Raising a lower bound with T1 and T2 operators, a few at a time: 4 electrons in 4 orbitals of diazirine with its C–N3 bond stretched to 2.00 Å

Diazirine (CH₂N₂, SMILES C1N=N1, with its heavy atoms numbered from the left), with its C–N3 bond stretched from 1.44 to 2.00 Å. Bond lengths in Å: C–N2 1.52; N2–N3 1.19. We keep 4 electrons in 4 delocalized RHF/6-31G* orbitals, named by their main parts, and freeze the other 18. Filled in the mean field: 1 = σ(C–N2–N3) + [sp(C) + sp(N2)], 2 = σ(C–N2–N3) − [sp(C) + sp(N2)]. Empty: 3 = σ*(C–N3), 4 = σ*(C–N2).

Let a_p and b_p remove an up and a down electron from orbital p, and E_pq = a_p†a_q + b_p†b_q. Then H = Σ h_pq E_pq + ½ Σ (pq|rs) (E_pq E_rs − δ_qr E_ps) is defined by these rounded integrals, with h_pq = h_qp and (pq|rs) = (qp|rs) = (rs|pq). Any others are set to zero. That can drop small repulsion integrals, apart from their mean field, which we add to h. With that and the rounding, this H is only a model of the active space. Energies are in millihartree.
h11 = −2258, h22 = −1613, h33 = −1454, h44 = −1385, h12 = 48, h13 = −127, h14 = −15, h23 = −34, h24 = 52, h34 = −52
(11|11) = 636, (11|22) = 424, (11|33) = 439, (11|44) = 601, (22|22) = 441, (22|33) = 446, (22|44) = 412, (33|33) = 485, (33|44) = 436, (44|44) = 622
(12|12) = 71, (13|13) = 49, (14|14) = 142, (23|23) = 153, (24|24) = 28, (34|34) = 45
(11|12) = −38, (11|13) = 73, (11|14) = −38, (11|23) = 5, (11|24) = −33, (22|12) = −9, (22|13) = −13, (22|14) = 45, (22|23) = 2, (22|24) = −14, (22|34) = 5, (33|12) = 16, (33|13) = −5, (33|14) = 40, (33|23) = −19, (33|24) = 4, (33|34) = 16, (44|12) = −50, (44|13) = 78, (44|14) = −34, (44|23) = 43, (44|24) = −34, (44|34) = 12
(12|13) = −22, (12|14) = −27, (12|23) = −81, (12|24) = 36, (12|34) = −13, (13|14) = −8, (13|23) = 36, (13|24) = −8, (13|34) = 20, (14|23) = 45, (14|24) = −19, (14|34) = 55, (23|24) = −33, (23|34) = 45

E₀ is the lowest energy of this finite-basis H for N↑ = 2 up and N↓ = 2 down electrons. Write u_p = a_p†a_p and d_p = b_p†b_p for the occupations. ⟨H⟩ is linear in the moments, the expectation values of normal-ordered products, which make up the reduced density matrices (RDMs). As H is real, we can take the state to be real, so that a product and its adjoint have the same moment. We also average every state over exchanging up and down, so that ⟨d1⟩ = ⟨u1⟩ and so on. Minimizing ⟨H⟩ over all values of the moments that meet a chosen set of necessary conditions is a semidefinite program, and gives a lower bound (the variational 2-RDM method, or bootstrap).

The N-representability conditions that we impose are:
- Sum rules: ⟨(N↑ − 2)X⟩ = ⟨(N↓ − 2)X⟩ = 0, where X is 1, a_p†a_q or b_p†b_q.
- The square O†O has ⟨O†O⟩ ≥ 0 for every real combination O of the operators in a chosen basis, so that their moment matrix ⟨A†B⟩ is positive semidefinite. It has a block for each way of changing N↑ and N↓, up to exchanging them: a†a (with b†b and 1), a†b, aa, ba, a†a†, a†b†, a and a†. Complete blocks give the P (pair), Q (hole pair) and G (particle–hole) conditions.

For a cubic operator O, the three-body terms cancel in the anticommutator {O†, O} = O†O + OO†, which we take as its square. So ⟨{O†, O}⟩ ≥ 0 is one more condition on the same moments (Erdahl). Cubic operators in the basis get blocks of their own, with entries ⟨{A†, B}⟩. The blocks are a†aa (with b†ba) and b†aa, which if complete give the T2 condition, and aaa and baa, which give T1.

This H is small enough to diagonalize, so we do that first. To make a trial state, we take the main kets of the exact lowest state, and optimize and round their amplitudes. This trial state, which we don't normalize, gives an upper bound. In its kets, pq creates the singlet pair a_p†b_q† + a_q†b_p†, and pp creates a_p†b_p†.
ψ = 1000|11 22⟩ − 304|11 33⟩ − 83|22 44⟩ + 45|13 22⟩ + 43|12 33⟩ + 37|11 24⟩ + 29|11 34⟩ + 28|33 44⟩ − 27|14 23⟩ − 18|12 44⟩ − 15|13 44⟩ − 13|22 33⟩ − 11|24 33⟩ − 10|11 23⟩ − 5|11 44⟩ − 4|12 34⟩
Its energy is U ≈ −5180.720, and its correlation energy, counted from its first ket, is 70. The orbitals hold 1.98, 1.82, 0.18 and 0.02 electrons. By the gap we mean U minus the lower bound, and by a gain or loss a rise or fall of the lower bound. We also use E₀ to judge our progress and decide when to stop.

We start with every linear and quadratic operator in the basis. The bound is then −5182.844.

At each step we look for single operators or small groups that would rule out the current minimizer, and shortlist them, mainly by cheap estimates that use ψ. We try each candidate by solving again, and keep the one that raises the bound most per operator. Those that we show or work through are picked afterwards: the winner, and a sample that favours large gains and violations. Choices are made before rounding, and ties or very near ties are broken arbitrarily. Gains, losses and computed bounds follow from the rounded gaps, so a very small gain or loss shows as zero. Moments, matrix entries, weights and other diagnostics are each rounded from unrounded values, so they can disagree in the last digits, or show as zero when small. Numbers are computed in floating point unless they are called proved. Proved bounds are rounded outwards, and the windows between them come from the printed numbers, as do percentages. By the minimizer we mean the optimal moments, taken near their analytic centre if they aren't unique.

The dual solution is a certificate: it writes ⟨H⟩ as the bound plus nonnegative terms, such as weighted squares. A term's slack is its value in ψ, so the slacks add up to the gap and show where the bound, or ψ, falls short. In a tight certificate, an operator's square can therefore have a large weight only if the operator nearly annihilates ψ. A certificate's split into squares isn't unique, so squares that we quote in different places can come from different splits. If a square averages to −v at the minimizer, forcing it up to zero should raise the bound by about kv²/2, where k is its stiffness. A new operator often gains more than that, since it allows other squares too. One extra solve gives the stiffness of every square: 1/k = gᵀ(∇²Φ)⁻¹g, where g is the gradient of that average with respect to the independent moments, and Φ = −μ Σ log det is the interior-point solver's barrier, summed over the blocks and scalar inequalities, at the central path's point with μ = gap/200.

Step 1. The gap is 2.124. We try 22 candidates, and show 11.
Slack in each block or other part of the certificate, leaving out any that rounds to zero: a†a 1.07, a†b 0.43, ba 0.17, a†b† 0.45.
Terms with most slack, taking at most one from each block: the square of a1†a4 + b1†b4 + 0.99 a2†a3 + 0.99 b2†b3 + … with weight 120 has 0.5; the square of a1†b4 + 0.99 a1†b1 − 0.87 a2†b2 − 0.77 a3†b3 + … with weight 39 has 0.23; the square of a1†b4† − a4†b1† − 0.56 a1†b3† + 0.56 a3†b1† + … with weight 56 has 0.19.
(a) The minimizer has ⟨a2†b3†b4a3⟩ = −0.0041 (−0.0015 in ψ; coefficient 180 in ⟨H⟩, counting every term with this moment) and ⟨a1†b2†b3a2⟩ = 0.0039 (0.0006 in ψ; coefficient −324 in ⟨H⟩). For A = b3†a3a2, B = b2†a4a2 and C = b3†a4a1,
⟨{A†, A}⟩ = ⟨u3⟩ + ⟨u2u3⟩ − ⟨u2d3⟩ − ⟨u3d3⟩ = 0.0021
⟨{A†, B}⟩ = −⟨a2†b3†b4a3⟩ = 0.0041, ⟨{B†, B}⟩ = ⟨u2⟩ + ⟨u2u4⟩ − ⟨u2d2⟩ − ⟨u2d4⟩ = 0.0059
⟨{A†, C}⟩ = ⟨a1†a4†a3a2⟩ = −0.0004, ⟨{B†, C}⟩ = −⟨a1†b2†b3a2⟩ = −0.0039, ⟨{C†, C}⟩ = ⟨u3⟩ + ⟨u1u4⟩ − ⟨u1d3⟩ − ⟨u3d4⟩ = 0.0033
So O = A − 0.9B − 0.7C has ⟨{O†, O}⟩ = −0.0032, against 0.0041 in ψ.
Adding b2†a4a2, b3†a4a1 and b3†a3a2 would give the enlarged matrix the lowest eigenvalue −0.0014, whose eigenvector's square has stiffness 74000, which suggests a gain of 0.073. They gain 0.082, though none of them helps alone.
(b) The minimizer has ⟨u2d3⟩ = 0.0071 (0.0049 in ψ) and ⟨a2†a3⟩ = −0.0060 (−0.0068 in ψ; coefficient −136 in ⟨H⟩). For A = b3†a3a2 and B = b2†a3a2,
⟨{A†, A}⟩ = ⟨u3⟩ + ⟨u2u3⟩ − ⟨u2d3⟩ − ⟨u3d3⟩ = 0.0021
⟨{A†, B}⟩ = ⟨a2†a3⟩ − ⟨d2a2†a3⟩ − ⟨d3a2†a3⟩ = 0.0036, ⟨{B†, B}⟩ = ⟨u2⟩ + ⟨u2u3⟩ − ⟨u2d2⟩ − ⟨u2d3⟩ = 0.0030
So O = A − 0.9B has ⟨{O†, O}⟩ = −0.0020, against 0.00019 in ψ.
Adding b2†a3a2 and b3†a3a2 would give eigenvalue −0.0011 and stiffness 390000, so we expect 0.24. They gain 0.227, though neither helps alone.
(c) The minimizer has ⟨a1†b2†b3a2⟩ = 0.0039 (0.0006 in ψ; coefficient −324 in ⟨H⟩) and ⟨a2†b3†b4a3⟩ = −0.0041 (−0.0015 in ψ; coefficient 180 in ⟨H⟩). For A = b3a4a2, B = b2a3a2 and C = b2a4a1,
⟨{A†, A}⟩ = 1 − ⟨u2⟩ − ⟨u3⟩ − ⟨u4⟩ + ⟨u2u4⟩ + ⟨u2d3⟩ + ⟨u3d4⟩ = 0.0051
⟨{A†, B}⟩ = ⟨a2†b3†b4a3⟩ = −0.0041, ⟨{B†, B}⟩ = 1 − 2⟨u2⟩ − ⟨u3⟩ + ⟨u2u3⟩ + ⟨u2d2⟩ + ⟨u2d3⟩ = 0.0025
⟨{A†, C}⟩ = ⟨a1†b2†b3a2⟩ = 0.0039, ⟨{B†, C}⟩ = ⟨a1†a4†a3a2⟩ = −0.0004, ⟨{C†, C}⟩ = 1 − ⟨u1⟩ − ⟨u2⟩ − ⟨u4⟩ + ⟨u1u4⟩ + ⟨u1d2⟩ + ⟨u2d4⟩ = 0.0030
So O = A + 0.9B − 0.8C has ⟨{O†, O}⟩ = −0.0040, against 0.0033 in ψ.
Adding b2a4a1, b2a3a2 and b3a4a2 would give eigenvalue −0.0017 and stiffness 72000, so we expect 0.10. They gain 0.105, though none of them helps alone.
Gains from other candidates: b2†a4a1, b2†a3a2 and b3†a3a1 → 0.105; b2†a4a2, b3†a3a2 and b3†a4a3 → 0.074; b3a2a1, b2a3a1 and b3a4a1 → 0.074; b3a2a1, b4a3a1 and b2a4a2 → 0.066; b1a3a1, b2a3a2 and b3a4a2 → 0.060; b2a3a1, b3a4a1 and b3a3a2 → 0.082; b2a4a1 and b3a4a1 → 0.227; b2a3a2 and b3a3a2 → 0.109.
We keep b2†a3a2 and b3†a3a2.

Step 2. The gap is 1.897. We try 25 candidates, and show 7.
(a) The minimizer has ⟨a2†b3†b4a3⟩ = −0.0039 (−0.0015 in ψ; coefficient 180 in ⟨H⟩) and ⟨u1u3⟩ = 0.0824 (0.0857 in ψ). For A = b4a3a1 and B = b3a2a1,
⟨{A†, A}⟩ = 1 − ⟨u1⟩ − ⟨u3⟩ − ⟨u4⟩ + ⟨u1u3⟩ + ⟨u1d4⟩ + ⟨u3d4⟩ = 0.0021
⟨{A†, B}⟩ = ⟨a2†b3†b4a3⟩ = −0.0039, ⟨{B†, B}⟩ = 1 − ⟨u1⟩ − ⟨u2⟩ − ⟨u3⟩ + ⟨u1u2⟩ + ⟨u1d3⟩ + ⟨u2d3⟩ = 0.0043
So O = A + 0.8B has ⟨{O†, O}⟩ = −0.0014, against 0.0015 in ψ.
Adding b3a2a1 and b4a3a1 would give eigenvalue −0.00084 and stiffness 86000, so we expect 0.030. They gain 0.035, though neither helps alone.
(b) The minimizer has ⟨a2†b3†b4a3⟩ = −0.0039 (−0.0015 in ψ; coefficient 180 in ⟨H⟩) and ⟨u2d3⟩ = 0.0063 (0.0049 in ψ). For A = b3†a3a2, B = b2†a3a2 and C = b2†a4a2,
⟨{A†, A}⟩ = ⟨u3⟩ + ⟨u2u3⟩ − ⟨u2d3⟩ − ⟨u3d3⟩ = 0.0025
⟨{A†, B}⟩ = ⟨a2†a3⟩ − ⟨d2a2†a3⟩ − ⟨d3a2†a3⟩ = 0.0029, ⟨{B†, B}⟩ = ⟨u2⟩ + ⟨u2u3⟩ − ⟨u2d2⟩ − ⟨u2d3⟩ = 0.0032
⟨{A†, C}⟩ = −⟨a2†b3†b4a3⟩ = 0.0039, ⟨{B†, C}⟩ = ⟨u2a3†a4⟩ − ⟨d2a3†a4⟩ = 0.0004, ⟨{C†, C}⟩ = ⟨u2⟩ + ⟨u2u4⟩ − ⟨u2d2⟩ − ⟨u2d4⟩ = 0.0047
So O = A − 0.6B − 0.6C has ⟨{O†, O}⟩ = −0.0025, against 0.0010 in ψ.
Adding b2†a4a2 would give eigenvalue −0.0014 and stiffness 110000, so we expect 0.11. It gains 0.131.
Gains from other candidates: b2†a2a1 → 0.035; b2†a4a1, b3†a3a1 and b3†a4a1 → 0.253; b3†a3a1 → 0.110; b3†a3a1 and b4†a3a2 → 0.193; b4†a4a2 → 0.023.
We keep b2†a4a2.

Step 3. The gap is 1.766. We try 25 candidates, and show 8.
(a) The minimizer has ⟨u1d3⟩ = 0.084 (0.088 in ψ) and ⟨u4⟩ = 0.0122 (0.0111 in ψ). For A = b1a4a1 and B = b1a4a3,
⟨{A†, A}⟩ = 1 − 2⟨u1⟩ − ⟨u4⟩ + ⟨u1u4⟩ + ⟨u1d1⟩ + ⟨u1d4⟩ = 0.0024
⟨{A†, B}⟩ = −⟨a1†a3⟩ + ⟨d1a1†a3⟩ + ⟨u4a1†a3⟩ = 0.00302, ⟨{B†, B}⟩ = 1 − ⟨u1⟩ − ⟨u3⟩ − ⟨u4⟩ + ⟨u1d3⟩ + ⟨u1d4⟩ + ⟨u3u4⟩ = 0.0026
So O = A − B has ⟨{O†, O}⟩ = −0.0010, against 0.0021 in ψ.
Adding b1a4a1 and b1a4a3 would give eigenvalue −0.00053 and stiffness 86000, so we expect 0.012. They gain 0.015, though neither helps alone.
(b) The minimizer has ⟨a1†b1†b2a2⟩ = 0.010 (0.004 in ψ; coefficient 142 in ⟨H⟩) and ⟨u3d4⟩ = 0.0055 (0.0023 in ψ). For A = b1†a3a2, B = b3†a4a3, C = b2†a3a1 and D = b3†a2a1,
⟨{A†, A}⟩ = ⟨u1⟩ − ⟨u1d2⟩ − ⟨u1d3⟩ + ⟨u2u3⟩ = 0.0024
⟨{A†, B}⟩ = ⟨a1†b4†b2a3⟩ = 0.0014, ⟨{B†, B}⟩ = ⟨u3⟩ + ⟨u3u4⟩ − ⟨u3d3⟩ − ⟨u3d4⟩ = 0.0037
⟨{A†, C}⟩ = −⟨a1†b1†b2a2⟩ = −0.0100, ⟨{B†, C}⟩ = ⟨a1†b3†b2a4⟩ = 0.0105, ⟨{C†, C}⟩ = ⟨u2⟩ + ⟨u1u3⟩ − ⟨u1d2⟩ − ⟨u2d3⟩ = 0.0838
⟨{A†, D}⟩ = ⟨a1†b1†b3a3⟩ = −0.0310, ⟨{B†, D}⟩ = ⟨a1†a2†a4a3⟩ = 0.0266, ⟨{C†, D}⟩ = −⟨a2†b2†b3a3⟩ = 0.2710, ⟨{D†, D}⟩ = ⟨u3⟩ + ⟨u1u2⟩ − ⟨u1d3⟩ − ⟨u2d3⟩ = 0.903
So O = A − B + 0.8C − 0.2D has ⟨{O†, O}⟩ = −0.0034, against 0.0021 in ψ.
Adding b1†a3a2, b2†a3a1, b3†a2a1 and b3†a4a3 would give eigenvalue −0.0033 and stiffness 120000, so we expect 0.65. They gain 0.421.
Gains from other candidates: b1†a2a1 → 0.018; b1†a3a2, b2†a3a1 and b3†a4a3 → 0.255; b3†a3a1 → 0.067; b3†a4a1 and b4†a4a3 → 0.140; b4†a3a1 → 0.041; b4†a3a2 → 0.098.
We keep b1†a3a2, b2†a3a1, b3†a2a1 and b3†a4a3. To see why b2†a3a1 and b3†a2a1 go together, note that b2†a3a1|11 33⟩ = −b3†a2a1|11 22⟩. These kets have amplitudes −304 and 1000 in ψ, so they cancel in b2†a3a1 − 0.3 b3†a2a1. Its square averages to 0.0059 in ψ, against 0.090 for b2†a3a1 alone. The new certificate has b3†a2a1 in the square of b1†a3a2 − 0.84 b3†a4a3 + 0.81 b2†a4a2 + 0.72 b2†a3a1 − 0.16 b3†a2a1 + …, with weight 66.

Step 4. The gap is 1.345. We try 23 candidates, and show 8.
Terms with most slack: the square of u3 + d3 + 0.93 u2 − 2.17 + … with weight 149 has 0.35; the square of a2†b3 − 0.71 a4†b4 − 0.7 a1†b1 + 0.64 a2†b2 + … with weight 85 has 0.13; the square of a1†b1† − 0.27 a2†b3† − 0.27 a3†b2† − 0.22 a1†b4† + … with weight 177 has 0.12.
The minimizer has ⟨u3d4⟩ = 0.0041 (0.0023 in ψ) and ⟨u4a2†a3⟩ = −0.0009 (0.0002 in ψ; coefficient 172 in ⟨H⟩). For A = b4†a4a2, B = b4†a4a3, C = b3†a4a3 and D = b3†a3a2,
⟨{A†, A}⟩ = ⟨u4⟩ + ⟨u2u4⟩ − ⟨u2d4⟩ − ⟨u4d4⟩ = 0.0021
⟨{A†, B}⟩ = ⟨u4a2†a3⟩ − ⟨d4a2†a3⟩ = −0.0021, ⟨{B†, B}⟩ = ⟨u4⟩ + ⟨u3u4⟩ − ⟨u3d4⟩ − ⟨u4d4⟩ = 0.0023
⟨{A†, C}⟩ = −⟨a2†b3†b4a3⟩ = 0.0019, ⟨{B†, C}⟩ = ⟨a3†a4⟩ − ⟨d3a3†a4⟩ − ⟨d4a3†a4⟩ = 0.0007, ⟨{C†, C}⟩ = ⟨u3⟩ + ⟨u3u4⟩ − ⟨u3d3⟩ − ⟨u3d4⟩ = 0.0038
⟨{A†, D}⟩ = −⟨a3†b4†b3a4⟩ = 0.0001, ⟨{B†, D}⟩ = ⟨a2†b4†b3a4⟩ = 0.0012, ⟨{C†, D}⟩ = −⟨u3a2†a4⟩ + ⟨d3a2†a4⟩ = −0.0016, ⟨{D†, D}⟩ = ⟨u3⟩ + ⟨u2u3⟩ − ⟨u2d3⟩ − ⟨u3d3⟩ = 0.0028
So O = A + 0.9B − 0.7C − 0.6D has ⟨{O†, O}⟩ = −0.0032, against 0.0015 in ψ.
Adding b4†a4a2 and b4†a4a3 would give eigenvalue −0.0013 and stiffness 47000, so we expect 0.040. They gain 0.043, and separately they gain 0.006 and 0.018.
Other candidates:
add | lowest eigenvector of the enlarged matrix | eigenvalue −v | eigenvector's square in ψ | k | kv²/2 | gain
b1†a3a1 | 0.6 b1†a3a1 + 0.6 b1†a3a2 − 0.4 b3†a4a3 − 0.2 b2†a3a2 + … | −0.00058 | 0.00039 | 150000 | 0.025 | 0.033
b2†a4a1, b3†a3a1, b3†a4a1, b4†a4a2, b4†a4a3 | 0.5 b4†a4a3 + 0.5 b4†a4a2 − 0.4 b3†a4a1 − 0.3 b2†a4a1 + … | −0.0020 | 0.00008 | 76000 | 0.15 | 0.497
b3†a3a1 | 0.7 b2†a3a2 + 0.5 b3†a3a1 − 0.3 b3†a3a2 + 0.3 b2†a3a1 + … | −0.00066 | 0.00029 | 240000 | 0.052 | 0.087
b3†a3a1, b4†a4a2 | 0.7 b2†a3a2 + 0.4 b4†a4a2 + 0.4 b3†a3a1 − 0.3 b3†a3a2 + … | −0.0010 | 0.00007 | 100000 | 0.050 | 0.101
b4†a3a1 | 0.8 b3†a3a2 − 0.6 b2†a3a2 + 0.07 b1†a3a2 + 0.04 b4†a3a1 + … | −0.000078 | 0.00014 | 2500000 | 0.008 | 0.017
b4†a3a2 | 0.7 b3†a3a2 − 0.6 b2†a3a2 − 0.4 b4†a3a2 + 0.2 b1†a3a2 + … | −0.00059 | 0.00037 | 320000 | 0.056 | 0.093
b4a2a1, b4a3a1, b2a3a2, b3a3a2, b4a3a2 | 0.6 b4a2a1 − 0.5 b4a3a1 − 0.4 b3a3a2 − 0.3 b4a3a2 + … | −0.0016 | 0.00018 | 61000 | 0.078 | 0.115
We keep b2†a4a1, b3†a3a1, b3†a4a1, b4†a4a2 and b4†a4a3. Since b3†a4a1 takes an electron from the nearly empty σ*(C–N2), and its adjoint puts an electron into the nearly full orbital 1, both nearly annihilate ψ, and its square averages to only 0.0035 there. The new certificate has b3†a4a1 in the square of b3†a4a1 − 0.62 b2†a3a2 − 0.56 b3†a3a2 − 0.31 b2†a3a1 + …, with weight 196, and its cross terms with b3†a4a1 supply 121 of the coefficient 180 of ⟨a2†b4†b3a3⟩ in ⟨H⟩.

Step 5. The gap is 0.848. We try 22 candidates, and show 7.
Terms with most slack: the square of a1†a4 + b1†b4 + 0.89 u3 − 1.79 + … with weight 85 has 0.19; the square of a1†b1† − 0.47 a1†b2† − 0.47 a2†b1† + 0.23 a2†b2† + … with weight 133 has 0.07.
(a) The minimizer has ⟨a2†a3⟩ = −0.0084 (−0.0068 in ψ; coefficient −136 in ⟨H⟩) and ⟨u4⟩ = 0.0117 (0.0111 in ψ). For A = b1a4a2, B = b1a4a3 and C = b1a3a2,
⟨{A†, A}⟩ = 1 − ⟨u1⟩ − ⟨u2⟩ − ⟨u4⟩ + ⟨u1d2⟩ + ⟨u1d4⟩ + ⟨u2u4⟩ = 0.0030
⟨{A†, B}⟩ = −⟨a2†a3⟩ + ⟨d1a2†a3⟩ + ⟨u4a2†a3⟩ = 0.0025, ⟨{B†, B}⟩ = 1 − ⟨u1⟩ − ⟨u3⟩ − ⟨u4⟩ + ⟨u1d3⟩ + ⟨u1d4⟩ + ⟨u3u4⟩ = 0.0028
⟨{A†, C}⟩ = −⟨a3†a4⟩ + ⟨d1a3†a4⟩ + ⟨u2a3†a4⟩ = 0.0018, ⟨{B†, C}⟩ = ⟨a2†a4⟩ − ⟨d1a2†a4⟩ − ⟨u3a2†a4⟩ = −0.0014, ⟨{C†, C}⟩ = 1 − ⟨u1⟩ − ⟨u2⟩ − ⟨u3⟩ + ⟨u1d2⟩ + ⟨u1d3⟩ + ⟨u2u3⟩ = 0.0034
So O = A − B − 0.8C has ⟨{O†, O}⟩ = −0.0021, against 0.00048 in ψ.
Adding b1a3a2, b1a4a2 and b1a4a3 would give eigenvalue −0.00080 and stiffness 110000, so we expect 0.035. They gain 0.040, though none of them helps alone.
(b) The minimizer has ⟨u3d4⟩ = 0.0027 (0.0023 in ψ) and ⟨a1†b4†b1a4⟩ = 0.00132 (0.00111 in ψ; coefficient 284 in ⟨H⟩). For A = b1†a3a1, B = b2†a3a2, C = b4†a4a3 and D = b4†a4a2,
⟨{A†, A}⟩ = ⟨u1⟩ + ⟨u1u3⟩ − ⟨u1d1⟩ − ⟨u1d3⟩ = 0.00301
⟨{A†, B}⟩ = −⟨a1†b2†b1a2⟩ = −0.00185, ⟨{B†, B}⟩ = ⟨u2⟩ + ⟨u2u3⟩ − ⟨u2d2⟩ − ⟨u2d3⟩ = 0.00307
⟨{A†, C}⟩ = ⟨a1†b4†b1a4⟩ = 0.00132, ⟨{B†, C}⟩ = ⟨a2†b4†b2a4⟩ = 0.00121, ⟨{C†, C}⟩ = ⟨u4⟩ + ⟨u3u4⟩ − ⟨u3d4⟩ − ⟨u4d4⟩ = 0.00252
⟨{A†, D}⟩ = 0, ⟨{B†, D}⟩ = −⟨a2†b4†b3a4⟩ = −0.00076, ⟨{C†, D}⟩ = ⟨u4a2†a3⟩ − ⟨d4a2†a3⟩ = −0.00022, ⟨{D†, D}⟩ = ⟨u4⟩ + ⟨u2u4⟩ − ⟨u2d4⟩ − ⟨u4d4⟩ = 0.0022
So O = A + B − 0.9C + 0.2D has ⟨{O†, O}⟩ = −0.00027, against 0.000056 in ψ.
Adding b1†a3a1 would give eigenvalue −0.00027 and stiffness 340000, so we expect 0.012. It gains 0.016.
Gains from other candidates: b1†a2a1 → 0.071; b1†a4a2 → 0.074; b2†a4a3 → 0.132; b3†a4a2 → 0.138; b4†a4a1 → 0.013.
We keep b3†a4a2. The new certificate has b3†a4a2 in the square of b2†a3a2 − 0.75 b2†a4a1 + 0.73 b3†a4a1 − 0.41 b3†a4a2 + 0.13 b4†a4a3 + …, with weight 191, and its cross terms with b3†a4a2 supply all of the coefficient 180 of ⟨a2†b4†b3a3⟩ in ⟨H⟩.

Step 6. The gap is 0.710. We try 16 candidates, and show 6.
add | eigenvector | −v | in ψ | k | kv²/2 | gain
b1†a2a1 | 0.7 b1†a2a1 − 0.4 b2†a4a2 + 0.3 b4†a4a3 − 0.3 b3†a4a1 + … | −0.00062 | 0.000083 | 420000 | 0.081 | 0.090
b1†a4a1, b1†a4a3, b4†a3a1 | 0.6 b3†a4a3 − 0.5 b1†a4a1 − 0.3 b4†a4a3 + 0.3 b3†a3a2 + … | −0.0016 | 0.00010 | 190000 | 0.24 | 0.385
b1†a4a3 | 0.7 b3†a4a3 + 0.3 b3†a3a2 + 0.3 b3†a3a1 − 0.05 b1†a4a3 + … | −0.00073 | 0.00011 | 320000 | 0.085 | 0.097
b1†a4a3, b4†a3a1 | 0.7 b3†a4a3 + 0.5 b3†a3a2 + 0.3 b4†a4a2 + 0.2 b3†a4a1 + … | −0.0011 | 0.00013 | 250000 | 0.15 | 0.195
b2†a2a1 | 0.5 b4†a4a2 − 0.5 b2†a2a1 − 0.4 b4†a4a3 − 0.3 b3†a3a2 + … | −0.00028 | 0.000082 | 590000 | 0.023 | 0.037
b1a3a2, b1a4a2, b1a4a3 | 0.6 b1a4a2 − 0.6 b1a4a3 − 0.5 b1a3a2 | −0.00073 | 0.00016 | 150000 | 0.040 | 0.047
We keep b1†a4a1, b1†a4a3 and b4†a3a1. Note that (b1†a4a1)†|13 22⟩ = −(b1†a4a3)†|11 22⟩. These kets have amplitudes 45 and 1000 in ψ, so they cancel in the adjoint of b1†a4a1 + 0.045 b1†a4a3. Its square averages to 0.0021 in ψ, against 0.0040 for b1†a4a1 alone.

Step 7. The gap is 0.325. We try 14 candidates.
Terms with most slack: the square of a1†a4 + b1†b4 + 0.26 a2†a3 − 0.37 + … with weight 379 has 0.10; the square of a1†b2† + a2†b1† + 0.79 a2†b2† + 0.31 a3†b3† + … with weight 86 has 0.041.
As a check, we then solve for each operator not yet in block b†aa, with these gains: b1†a2a1 → 0.062; b1†a3a1 → 0.065; b1†a4a2 → 0.040; b2†a2a1 → 0.024; b2†a4a3 → 0.021; b4†a2a1 → 0.014; b4†a4a1 → 0.027; b4†a3a2 → 0.032.
The best of these is also the best of our candidates. We keep b1†a3a1. Note that b1†a3a1|12 33⟩ = −b2†a3a1|11 33⟩. These kets have amplitudes 43 and −304 in ψ, so they cancel in b1†a3a1 − 0.14 b2†a3a1. Its square averages to 0.0012 in ψ, against 0.0029 for b1†a3a1 alone. The new certificate has b1†a3a1 in the square of b1†a3a1 − 0.93 b4†a4a3 − 0.28 b3†a4a1 − 0.21 b2†a3a1 − 0.17 b1†a3a2 + …, with weight 224, and its cross terms with b1†a3a1 supply −78 of the coefficient −80 of ⟨u3a1†a2⟩ in ⟨H⟩.

Step 8. The gap is 0.260. We try 14 candidates, and show 6.
For A = b1†a2a1, B = b2†a3a1, C = b4†a3a1 and D = b1†a4a3,
⟨{A†, A}⟩ = ⟨u1⟩ + ⟨u1u2⟩ − ⟨u1d1⟩ − ⟨u1d2⟩ = 0.003379
⟨{A†, B}⟩ = −⟨a1†b3†b2a2⟩ = −0.013179, ⟨{B†, B}⟩ = ⟨u2⟩ + ⟨u1u3⟩ − ⟨u1d2⟩ − ⟨u2d3⟩ = 0.0903
⟨{A†, C}⟩ = −⟨a1†b3†b2a4⟩ = −0.01008, ⟨{B†, C}⟩ = ⟨a2†a4⟩ − ⟨d1a2†a4⟩ − ⟨d3a2†a4⟩ = 0.0002, ⟨{C†, C}⟩ = ⟨u4⟩ + ⟨u1u3⟩ − ⟨u1d4⟩ − ⟨u3d4⟩ = 0.0916
⟨{A†, D}⟩ = ⟨a1†a2†a4a3⟩ = 0.02611, ⟨{B†, D}⟩ = ⟨a1†b1†b4a2⟩ = 0.0059, ⟨{C†, D}⟩ = ⟨a1†b1†b4a4⟩ = −0.0818, ⟨{D†, D}⟩ = ⟨u1⟩ − ⟨u1d3⟩ − ⟨u1d4⟩ + ⟨u3u4⟩ = 0.897
So O = A + 0.15B + 0.09C − 0.02D has ⟨{O†, O}⟩ = −0.000037, against 0.000051 in ψ.
Adding b1†a2a1 would give eigenvalue −0.00019 and stiffness 800000, so we expect 0.014. It gains 0.025.
Gains from other candidates: b1†a4a2 → 0.023; b2†a4a3 → 0.006; b4†a2a1 → 0.010; b4†a2a1 and b4†a3a2 → 0.035; b4†a3a2 → 0.021.
We keep b1†a2a1.

Step 9. The gap is 0.235. We try 8 candidates, and show 6.
Slack by part: a†a 0.095, a†b 0.010, ba 0.048, a†b† 0.048, b†aa 0.034.
Terms with most slack: the square of a1†a4 + b1†b4 + 0.28 a2†a3 − 0.3 + … with weight 337 has 0.09; the square of b3a3 − 0.36 b4a3 − 0.36 b3a4 + 0.31 b2a2 + … with weight 157 has 0.042.
add | eigenvector | −v | in ψ | k | kv²/2 | gain
b1†a4a2 | 0.5 b2†a4a2 − 0.5 b1†a4a1 − 0.5 b3†a4a3 + 0.2 b1†a4a2 + … | −0.00014 | 0.000023 | 750000 | 0.007 | 0.021
b1†a4a2, b4†a2a1, b4†a3a2 | 0.6 b4†a3a2 + 0.4 b3†a4a3 − 0.4 b2†a4a2 − 0.3 b4†a4a3 + … | −0.00023 | 0.000013 | 330000 | 0.009 | 0.049
b1†a4a2, b4†a4a1, b4†a3a2 | 0.5 b2†a4a2 − 0.4 b4†a4a1 − 0.3 b1†a4a1 − 0.3 b4†a3a2 + … | −0.00022 | 0.000017 | 510000 | 0.012 | 0.042
b2†a2a1 | 0.5 b1†a2a1 − 0.4 b2†a2a1 + 0.3 b4†a4a2 − 0.3 b1†a3a1 + … | −0.00011 | 0.000036 | 1500000 | 0.009 | 0.019
b4†a2a1 | 0.6 b1†a3a1 − 0.4 b2†a3a2 − 0.4 b1†a2a1 − 0.025 b4†a2a1 + … | −0.000090 | 0.000019 | 1200000 | 0.005 | 0.008
b4†a3a2 | 0.5 b2†a3a2 − 0.4 b1†a3a1 − 0.4 b4†a3a2 + 0.4 b2†a3a1 + … | −0.00013 | 0.000012 | 830000 | 0.007 | 0.017
We keep b1†a4a2. Note that (b1†a4a1)†|12 33⟩ = −(b1†a4a2)†|11 33⟩. These kets have amplitudes 43 and −304 in ψ, so they cancel in the adjoint of b1†a4a1 − 0.14 b1†a4a2. Its square averages to 0.0022 in ψ, against 0.0040 for b1†a4a1 alone. The new certificate has b1†a4a2 in the square of b2†a4a1 − 0.89 b3†a4a3 − 0.88 b1†a4a1 + 0.3 b1†a4a2 + …, with weight 109.

Step 10. The gap is 0.214. We try 8 candidates, and show 7.
add | eigenvector | −v | in ψ | k | kv²/2 | gain
b2†a2a1 | 0.5 b2†a4a1 − 0.5 b2†a2a1 + 0.4 b4†a4a2 + 0.3 b1†a2a1 + … | −0.000088 | 0.000026 | 1200000 | 0.005 | 0.011
b2†a4a3 | 0.6 b3†a3a2 − 0.5 b4†a4a2 − 0.3 b2†a4a2 − 0.05 b2†a4a3 + … | −0.000017 | 0.000023 | 5600000 | 0.001 | 0.002
b4†a2a1 | 0.5 b4†a4a3 + 0.5 b1†a3a1 − 0.4 b3†a4a3 − 0.02 b4†a2a1 + … | −0.000037 | 0.000020 | 8200000 | 0.006 | 0.013
b4†a2a1, b4†a4a1 | 0.7 b4†a4a1 + 0.6 b2†a4a1 − 0.3 b2†a4a2 + 0.2 b1†a4a1 + … | −0.00014 | 0.000004 | 440000 | 0.004 | 0.023
b4†a2a1, b4†a3a2 | 0.6 b4†a3a2 − 0.5 b4†a4a3 − 0.4 b2†a3a2 + 0.2 b3†a4a3 + … | −0.00022 | 0.000009 | 300000 | 0.007 | 0.028
b4†a4a1 | 0.6 b2†a4a1 + 0.5 b4†a4a1 − 0.3 b1†a3a1 − 0.3 b2†a4a2 + … | −0.000092 | 0.000015 | 850000 | 0.004 | 0.013
b4†a3a2 | 0.6 b2†a3a2 − 0.4 b1†a3a1 + 0.4 b2†a3a1 − 0.4 b4†a3a2 + … | −0.000093 | 0.000019 | 980000 | 0.004 | 0.009
We keep b4†a2a1 and b4†a3a2. Note that b4†a3a2|13 22⟩ = −b4†a2a1|11 22⟩. These kets have amplitudes 45 and 1000 in ψ, so they cancel in b4†a3a2 + 0.045 b4†a2a1. Its square averages to 0.0023 in ψ, against 0.0041 for b4†a3a2 alone.

Step 11. The gap is 0.186. We try 3 candidates.
add | eigenvector | −v | in ψ | k | kv²/2 | gain
b2†a2a1 | 0.6 b2†a2a1 − 0.5 b4†a4a2 − 0.3 b1†a2a1 + 0.3 b2†a4a1 + … | −0.000043 | 0.000030 | 6100000 | 0.006 | 0.011
b2†a4a3 | 0.6 b3†a3a2 − 0.5 b4†a4a2 + 0.4 b2†a3a2 − 0.06 b2†a4a3 + … | −0.000024 | 0.000021 | 4200000 | 0.001 | 0.004
b4†a4a1 | 0.7 b4†a4a1 + 0.4 b1†a4a1 − 0.4 b2†a4a2 + 0.3 b3†a4a3 + … | −0.000014 | 0.0000055 | 5900000 | 0.001 | 0.001
We keep b2†a2a1.

Step 12. The gap is 0.175. We try 2 candidates.
Terms with most slack: the square of a1†a4 + b1†b4 + 0.31 a2†a3 + 0.31 b2†b3 + … with weight 251 has 0.068; the square of a1†b1† + 0.45 a2†b2† + 0.19 a1†b2† + 0.19 a2†b1† + … with weight 335 has 0.021; the square of a2†b3 − 0.45 a1†b4 − 0.3 a3†b2 + 0.21 a1†b3 + … with weight 204 has 0.018.
Gains from some candidates: b2†a4a3 → 0.003; b4†a4a1 → 0.000.
We keep b2†a4a3.

At step 12 we also tried adding many operators at once and pruning them, but got no better small group. With 23 operators added, the bound is −5180.892 and the gap is 0.172. We stop here, because we find no single operator or small group that rules out the minimizer. Adding many operators at once and pruning them gives no useful small group either.

To judge what completing one block would gain, we can add up kv²/2 over the negative eigenvectors that it would have at the last minimizer:
block | lowest eigenvalue | Σ kv²/2 | gain
a†aa | −0.00037 | 0.12 | 0.131
b†aa | −0.0000017 | 0 | 0.000
aaa | 0 | 0 | 0.000
baa | −0.0000017 | 0 | 0.000
Completing every cubic block would leave a gap of 0.041.

To see which of the first 11 choices still matter, we take each out of the final basis in turn:
operators | gain when added | loss if removed now
b2†a3a2, b3†a3a2 | 0.227 | 0.030
b2†a4a2 | 0.131 | 0.010
b1†a3a2, b2†a3a1, b3†a2a1, b3†a4a3 | 0.421 | 0.101
b2†a4a1, b3†a3a1, b3†a4a1, b4†a4a2, b4†a4a3 | 0.497 | 0.075
b3†a4a2 | 0.138 | 0.005
b1†a4a1, b1†a4a3, b4†a3a1 | 0.385 | 0.100
b1†a3a1 | 0.065 | 0.005
b1†a2a1 | 0.025 | 0.005
b1†a4a2 | 0.021 | 0.008
b4†a2a1, b4†a3a2 | 0.028 | 0.026
b2†a2a1 | 0.011 | 0.010

Call an orbital full if it holds over 1.5 electrons in ψ, empty if under 0.5, and otherwise half-full. This is what the bound loses when a whole class of operators is taken out of the basis, leaving aside the constant and any linear operators:
takes electrons from | puts them into | operators | loss
full, full | full | 2 | 0.024
empty, full | full | 8 | 0.645
empty, empty | full | 2 | 0.013
full, full | empty | 2 | 0.036
empty, full | empty | 7 | 0.445
empty, empty | empty | 2 | 0.029

The sum-of-squares certificate for the conditions that we chose, rounded to rational numbers and verified in exact arithmetic, proves E₀ ≥ −5180.893. These are some of its main squares:
weight | operator | slack
268 | a2†b3 − 0.31 a3†b2 + 0.24 a4†b4 − 0.2 a2†b4 + … | 0.020
374 | b3†a4a1 + 0.47 b3†a3a2 + 0.28 b1†a2a1 − 0.27 b1†a4a1 + … | 0.003
280 | b1†a2a1 + 0.46 b3†a3a1 − 0.38 b2†a4a2 + 0.27 b3†a4a3 + … | 0.005
267 | b2†a3a2 − 0.75 b2†a4a1 − 0.34 b4†a4a2 + 0.29 b2†a3a1 + … | 0.003
214 | b3†a3a2 + 0.46 b2†a2a1 + 0.43 b4†a3a2 − 0.41 b1†a3a1 + … | 0.006
113 | b4†a3a2 − 0.82 b1†a3a1 − 0.76 b4†a4a3 − 0.61 b1†a3a2 + … | 0.005
Since b2†a4a1 takes an electron from the nearly empty σ*(C–N2), and its adjoint puts an electron into the nearly full orbital 1, both nearly annihilate ψ, and its square averages to only 0.0029 there.

With the trial state, we have proved −5180.893 ≤ E₀ ≤ −5180.720, a window of 0.173, or 0.25% of ψ's correlation energy. Our earlier diagonalization gave E₀ ≈ −5180.761, so the lower bound is off by 0.132 and the upper by 0.041.